Energy bounds for the spin-1 XXZ chain with bonds from the substitution A → AB, B → AAA

An infinite chain has spins Sₙ of length 1 (ħ = 1). A bond of type A adds SˣₙSˣₙ₊₁ + SʸₙSʸₙ₊₁ + 0.5 SᶻₙSᶻₙ₊₁ to H, and one of type B adds 0.5 (SˣₙSˣₙ₊₁ + SʸₙSʸₙ₊₁) + 0.25 SᶻₙSᶻₙ₊₁. Each site adds (Sᶻₙ)². The letters are those of the infinite word that A → AB, B → AAA generates. Bound the ground-state energy per site, e.

Bounds are rounded outwards (lower ones down, upper ones up). Gaps come from the printed bounds.

The word begins ABAAAABABABABAAAABAAAABA. The letter counts transform by [[1, 3], [1, 0]], with leading eigenvalue (1 + √13)/2, so A and B have frequencies (5 − √13)/2 and (−3 + √13)/2. Counting longer words in the substituted ones gives theirs likewise. Share each term equally among the windows of three spins that hold it. H is the sum of the windows' operators, so e is at least the mean of their lowest levels.

bonds | frequency | operator | lowest level
AA | 4 − √13 | 0.5 (Sˣ₁Sˣ₂ + Sʸ₁Sʸ₂) + 0.25 Sᶻ₁Sᶻ₂ + 0.5 (Sˣ₂Sˣ₃ + Sʸ₂Sʸ₃) + 0.25 Sᶻ₂Sᶻ₃ + (1/3) (Sᶻ₁)² + (1/3) (Sᶻ₂)² + (1/3) (Sᶻ₃)² | −0.9479
AB | (−3 + √13)/2 | 0.5 (Sˣ₁Sˣ₂ + Sʸ₁Sʸ₂) + 0.25 Sᶻ₁Sᶻ₂ + 0.25 (Sˣ₂Sˣ₃ + Sʸ₂Sʸ₃) + 0.125 Sᶻ₂Sᶻ₃ + (1/3) (Sᶻ₁)² + (1/3) (Sᶻ₂)² + (1/3) (Sᶻ₃)² | −0.6599
BA | (−3 + √13)/2 | 0.25 (Sˣ₁Sˣ₂ + Sʸ₁Sʸ₂) + 0.125 Sᶻ₁Sᶻ₂ + 0.5 (Sˣ₂Sˣ₃ + Sʸ₂Sʸ₃) + 0.25 Sᶻ₂Sᶻ₃ + (1/3) (Sᶻ₁)² + (1/3) (Sᶻ₂)² + (1/3) (Sᶻ₃)² | −0.6599

So e ≥ −0.7736.

From above, cut the chain into blocks in symmetrized ground states, so that cut bonds average to zero. For example, open blocks have ground energies −0.851 for A, −0.250 for B, −2.346 for AAA, −1.810 for AAB, −1.887 for ABA and −1.283 for BAB. Optimized cuts give e ≤ −0.381 for blocks of up to 2 spins, −0.496 for 4, −0.575 for 6, −0.576 for 8 and −0.591 for 10. With up to six, the main blocks are AAAA (66% of the spins) and ABABA (34%). After 8 substitutions A and B become blocks of 725 and 942 spins that tile the chain with the frequencies of A and B. On them, matrix-product states of bond dimension 16 have energies of at most −447.52 and −577.81, so the mean energy over the mean length gives e ≤ −0.615.

In the optimized lower bounds below, each window may pass to the next any operator on their common spins, which can beat the shares printed above. A gap is the distance to −0.615, as a fraction of that bound's depth below the infinite-temperature energy of 2/3.

spins | words | equal shares | gap | optimized | gap | time
3 | 3 | −0.7736 | 12% | −0.721 | 8.3% | 0.2 s
4 | 5 | −0.726 | 8.7% | −0.674 | 4.6% | 0.8 s
5 | 7 | −0.700 | 6.6% | −0.649 | 2.7% | 11 s

Hence −0.649 ≤ e ≤ −0.615. The lower bound comes from the optimized windows of five spins in this table, by a separate certificate that is not printed.